Is there a complete gap above band 1 of a tetragonal lattice with space group P4̄2m?

An atom in the infinite continuum has H = −∇² + V with

V = −cos z + 0.3 (cos x + cos y) − sin x sin y sin z.

The coordinates are the phases bᵢ·r of the cell's reciprocal basis, so ∇² = ∂x² + ∂y² + 0.75∂z², with energies in units of ħ²b₁²/2m. Reciprocal vectors G = (h, j, l) have integer entries, and |G|² = h² + j² + 0.75l². Bound Δ = min E₂(k) − max E₁(k), over the whole Brillouin zone of the primitive cell.

Bounds are rounded outwards (lower ones down, upper ones up), and squared distances are rounded up. Percentages and bounds on Δ come from the printed numbers, unless marked “before rounding” or “by slope”.

Term by term V ≥ −(1×1 + 0.3×2 + 1×1) = −2.6, and subdividing the cell proves V ≥ v = −1.61. Treated as separate oscillators (uncertified), the wells give Δ ≈ 0.37.

well at (in units of π) | per primitive cell | V | curvatures κ | quanta √(2κ) | lowest level
(1, 1, 0) | 1 | −1.60 | 0.300, 0.300, 0.750 | 0.775, 0.775, 1.22 | −0.22
(2/3, 2/3, 0.20) | 4 | −1.55 | 0.205, 0.750, 1.18 | 0.640, 1.22, 1.54 | 0.15

Symmetry and time reversal leave 1/16 of the zone, a polyhedron with corners Γ = (0, 0, 0), Z = (0, 0, 1/2), X = (1/2, 0, 0), R = (1/2, 0, 1/2), M = (1/2, 1/2, 0) and A = (1/2, 1/2, 1/2), where |k|² ≤ 11/16. Plane waves up to a cutoff give upper bounds. On the rest H(k) ≥ d(G) = (|G| − |k|max)² − 1.61. If every d exceeds 0.5, subtracting Σ V|G⟩⟨G|V/(d − 0.5) over them (Schur) gives a lower matrix, whose levels below 0.5 are lower bounds at every k. Where a coarse search puts the edges, the two matrices give:

G² up to | waves | least d | E₁ at A | E₂ at X
3 | 29 | (√4 − 0.829)² − 1.61 ≈ −0.2 | ≤ −0.219, no lower bound | ≤ −0.110, no lower bound
5.75 | 81 | (√6.75 − 0.829)² − 1.61 ≈ 1.5 | [−0.297, −0.276] | [−0.1436, −0.1378]
9.75 | 147 | (√10 − 0.829)² − 1.61 ≈ 3.8 | [−0.2834, −0.2821] | [−0.13949, −0.13922]
14.75 | 277 | (√15.75 − 0.829)² − 1.61 ≈ 8.2 | [−0.282870, −0.282854] | [−0.139345, −0.139341]

With 277 waves, the symmetry points and corners show that Δ ≤ −0.139 + 0.283 = 0.144:

k | levels for V = 0 | E₁ | E₂
Γ | 0, 3/4 (×2) | [−0.561, −0.560] | [0.416, 0.417]
Z | 3/16 (×2) | [−0.548, −0.547] | [0.303, 0.304]
X | 1/4 (×2) | [−0.428, −0.427] | [−0.140, −0.139]
R | 7/16 (×4) | [−0.415, −0.414] | [−0.127, −0.126]
M | 1/2 (×4) | [−0.296, −0.295] | [−0.011, −0.010]
A | 11/16 (×8) | [−0.283, −0.282] | [0.001, 0.002]

In between, use that H(k) − |k|² is affine in k. Cut the domain into eight cells and freeze the lowest state of each centre. Its energy is at least E₁ and convex in k, so the corners prove E₁ ≤ −0.148:

corners (worst 6 cells) | top Ritz value there
Γ, X, M, (1/4, 1/4, 1/4) | −0.509, −0.359, −0.148, −0.426
(1/4, 1/4, 1/4), X, R, A | −0.391, −0.337, −0.365, −0.154
(1/4, 1/4, 1/4), (1/4, 1/4, 1/2), R, A | −0.408, −0.427, −0.357, −0.169
(1/4, 1/4, 1/4), (1/2, 1/4, 1/4), M, A | −0.379, −0.343, −0.205, −0.185
(1/4, 1/4, 1/4), X, M, (1/2, 1/4, 1/4) | −0.385, −0.386, −0.199, −0.348
Γ, X, R, (1/4, 1/4, 1/4) | −0.495, −0.346, −0.281, −0.440

For E₂, cut the domain afresh, and in each cell add to the lower matrix a large multiple of the projector on the centre's lowest state. That has rank one, so the least eigenvalue μ is still at most E₂. For any point c, μ − |k − c|² is concave in k, so its least value at the corners bounds the whole cell. With rounded entries this gives E₂ ≥ −0.229:

corners (worst 6 cells) | μ there | c | squared distance to c | least difference
Γ, X, M, (1/4, 1/4, 1/4) | 0.378, −0.196, −0.126, 0.112 | (0.5, 0.18, 0) | 0.283, 0.033, 0.103, 0.115 | −0.229
(1/4, 1/4, 1/4), X, M, A | 0.057, −0.152, −0.075, −0.064 | (0.5, 0.2, 0.2) | 0.067, 0.070, 0.120, 0.158 | −0.222
(1/4, 0, 1/4), X, R, (1/4, 1/4, 1/4) | 0.052, −0.175, −0.163, 0.094 | (0.5, 0, 0.23) | 0.063, 0.040, 0.055, 0.126 | −0.218
(1/4, 1/4, 1/4), Z, R, A | 0.112, 0.299, −0.184, −0.114 | (0.5, 0.18, 0.5) | 0.115, 0.283, 0.033, 0.103 | −0.217
Γ, X, (1/4, 0, 1/4), (1/4, 1/4, 1/4) | 0.398, −0.212, 0.068, 0.109 | X | 0.250, 0, 0.110, 0.172 | −0.212
Γ, Z, R, (1/4, 1/4, 1/4) | 0.377, 0.275, −0.212, 0.108 | R | 0.438, 0.250, 0, 0.172 | −0.212

Conversely, E₁ ≥ −0.28287 at A and E₂ ≤ −0.139341 at X, so Δ ≤ 0.143529. The slack is the distance to that, as a share of its size. Now bisect the worst cell repeatedly, each half keeping its parent's bound if that is better. Here the corner values and distances aren't rounded. For comparison, the last column uses only that √(E + 1.61) has slope at most 1 in k, with at least as many cells.

cells | max E₁ ≤ | min E₂ ≥ | Δ ≥ | slack | time | Δ ≥, by slope
3 + 3 | −0.068 | −0.255 | −0.187 | 230% | 0.4 s | −1.805
8 + 8 | −0.148 | −0.229 | −0.081 | 156% | 1.3 s | −1.277
40 + 40 | −0.254 | −0.169 | 0.085 | 41% | 12 s | −0.628
200 + 200 | −0.28274 | −0.13984 | 0.14290 | 0.44% | 55 s | −0.213
200 + 800 | −0.28274 | −0.13935 | 0.14339 | 0.097% | 200 s | −0.032

So 0.14339 ≤ Δ ≤ 0.143529, and the gap is complete. Before rounding, the cutoff's uncertainty in the two levels behind the upper bound makes up 15% of this interval. Discarding the cells whose bounds rule them out puts the maximum within 0.11 of A and the minimum within 0.19 of X, up to symmetry, so the gap is indirect. The oscillator estimate is about 2.6 times the gap.

The same proof at other depths gives:

V scaled by | max E₁ | min E₂ | Δ
0.25 | [0.472, 0.473] | [0.240, 0.241] | [−0.233, −0.231]
0.5 | [0.235, 0.236] | [0.155, 0.157] | [−0.081, −0.078]
0.75 | [−0.018, −0.017] | [0.022, 0.024] | [0.039, 0.042]
1 | [−0.28287, −0.28274] | [−0.13935, −0.139341] | [0.14339, 0.143529]

The gap opens between 0.5 and 0.75 times this depth.